How much frustration a ferromagnet on a bond-depleted checkerboard lattice survives, J = (−1, −1, −1, J₄)

Spins 1/2 sit on an infinite checkerboard lattice with 1/6 of its bonds removed. Its 2D cell has eight sites (A1 to A8), and A5(1,−1) is A5 shifted by (1,−1) cells. Each cell's 20 bonds form four symmetry classes:
class 1, J₁ = −1: A1–A6, A1–A8, A2–A4, A2–A7, A3–A4, A3–A7, A5–A6, A5–A8 (making squares)
class 2, J₂ = −1: A1–A2, A3–A5(1,−1), A4–A6(1,0), A7–A8(0,−1) (making dimers)
class 3, J₃ = −1: A1–A5, A2–A3, A4–A7, A6–A8 (making dimers)
class 4, J₄ > 0: A1–A5(0,−1), A2–A3(−1,0), A4–A7(0,1), A6–A8(−1,0) (making dimers)
H = Σ J Sᵢ·Sⱼ counts each bond once, with ħ = 1. Bound J₄*, the largest J₄ at which the fully polarized state is a ground state.

Bounds, including the single magnon's threshold, are rounded outwards (lower ones down, upper ones up), and a tiny safety margin can shift even round values. Gaps and percentages come from the printed bounds, but the figure after “at least” is the exact difference, rounded down.

Let p₁, p₂, p₃, p₄ average the singlet projector Π = 1/4 − S·S by class. A cell's energy exceeds the polarized state's by 8p₁ + 4p₂ + 4p₃ − 4J₄p₄. Three spins obey aΠ₁₂ + bΠ₂₃ ≥ Π₁₃/(1/a + 1/b) for a, b > 0, like conductances in series. The path A1–A6–A4(−1,0)–A3(−1,0)–A5(0,−1) spans a class-4 bond. Sharing each ferromagnetic coupling among that path's symmetry copies gives 1 to each of its two class-1 bonds and 1/2 to each of its two class-2 bonds. So J₄* ≥ 1/(2 × 1 + 2 × 2) = 1/6.

To test a magnon, tilt the spins by small angles proportional to u = 9, 4, 4, 0, 9, 8, 0, 8 on A1, A2, A3, A4, A5, A6, A7, A8, changing sign with each step along the first or second axis. A bond's Π is then proportional to (Δu)², and by class Σ(Δu)² is 4 × 1² + 4 × 4² = 68, 2 × 5² + 2 × 8² = 178, 0 and 8² + 16² + 18² = 644. So J₄* ≤ (68 + 178)/644 = 123/322 < 0.382.

Each of these optimized states lies below the polarized one for J₄ over its entry, by interval arithmetic.
state | J₄* ≤
two magnons over 3000 nearby relative positions, with Bloch phases (0°, 0°) per cell | 0.379
16 unentangled spins, repeated by (1,1) (1,−1), with p₄ = 0.50 | 0.383
one 16-site cluster, repeated by (1,1) (1,−1), with p₄ = 0.57 | 0.348
one 16-site cluster joined by three 4-site gates, repeated by (1,1) (1,−1), with p₄ = 0.57 | 0.346
A search for compact bound states of three or four magnons found none that beats one magnon.

Spread the coefficients of 8p₁ + 4p₂ + 4p₃ − 4J₄p₄ over a cluster to make an operator W, perhaps with added terms whose weights cancel over equivalent places. If W ≥ 0, then summing its symmetry copies shows that no state lies below the polarized one, so J₄* ≥ J₄. Here are five of 38 clusters tried with tuned weights, each the best trade-off of bound and simplicity in its size range, except III, picked as a weaker contrast:
I, a class-2 bond with four of its eight neighbours and two further sites: A1, A2, A4, A8, A3, A5, A6(1,0), A7(0,1)
II, a class-4 bond with six of its eight neighbours and two further sites: A1, A5(0,−1), A2, A3(−1,0), A6, A8(0,−1), A8, A6(0,−1), A7, A4(−1,0)
III, a tetrahedron with four of its eight neighbours and four further sites: A1, A5, A6, A8, A2, A4(−1,0), A7(0,1), A3(−1,1), A4, A2(0,1), A3(−1,0), A7(−1,1)
IV, A1 with its five neighbours and seven further sites: A1, A6, A8, A5, A2, A5(0,−1), A3(−1,0), A4, A7, A3, A4(−1,0), A7(0,1), A8(0,−1)
V, a class-2 bond with its eight neighbours and four further sites: A1, A2, A4, A8, A6, A7, A3, A5, A3(−1,0), A5(0,−1), A4(−1,0), A8(0,−1), A6(1,0), A7(0,1)
The table has the best J₄ at which a search by Newton's method certified each, to 0.001, with the number of free weights in brackets.
cluster | sites | equal weights | tuned weights | added pair terms | added four-site terms | gap relative to 0.346 | seconds
I | 8 | 0.139 | 0.166 (2) | 0.234 (4) | none free | 32% | 1
II | 10 | 0.225 | 0.243 (4) | 0.249 (9) | 0.255 (57) | 26% | 4
III | 12 | 0.166 | 0.166 (1) | 0.166 (2) | not run | 52% | 1
IV | 13 | 0.207 | 0.270 (18) | 0.281 (55) | not run | 19% | 70
V | 14 | 0.156 | 0.272 (9) | 0.284 (26) | not run | 18% | 27

At J₄ = 0.27, number the sites of V from 1 to 14 and share out these weights evenly:
Π, class 1, total 8: 1.15 over 1–4, 2–3; 3.38 over 1–5, 2–6; −0.3 over 3–7, 4–8; 0.09 over 5–8, 6–7; 3.68 over 9–11, 10–12
Π, class 2, total 4: 1.12 over 1–2; 0.29 over 3–13, 4–14; 1.84 over 5–11, 6–12; 0.75 over 9–10
Π, class 3, total 4: 1.82 over 1–8, 2–7; 2.18 over 3–6, 4–5
Π, class 4, total −1.08: −0.93 over 1–10, 2–9; −0.15 over 3–14, 4–13
Interval Cholesky factorization proves W ≥ 0.0032 outside the polarized multiplet, where it vanishes, so J₄* ≥ 0.27. The table's 0.272 comes from a separate certificate at that J₄, with the weights tuned to seven decimals.

The best lower bound is the table's entry for V with added pair terms, whose certificate isn't printed. So 0.284 ≤ J₄* ≤ 0.346. Cluster V closes 65% of the distance from 1/6 to 0.346. The softest single magnon found would put the threshold at 0.382, which the state of one 16-site cluster joined by three 4-site gates proves too high by at least 0.035.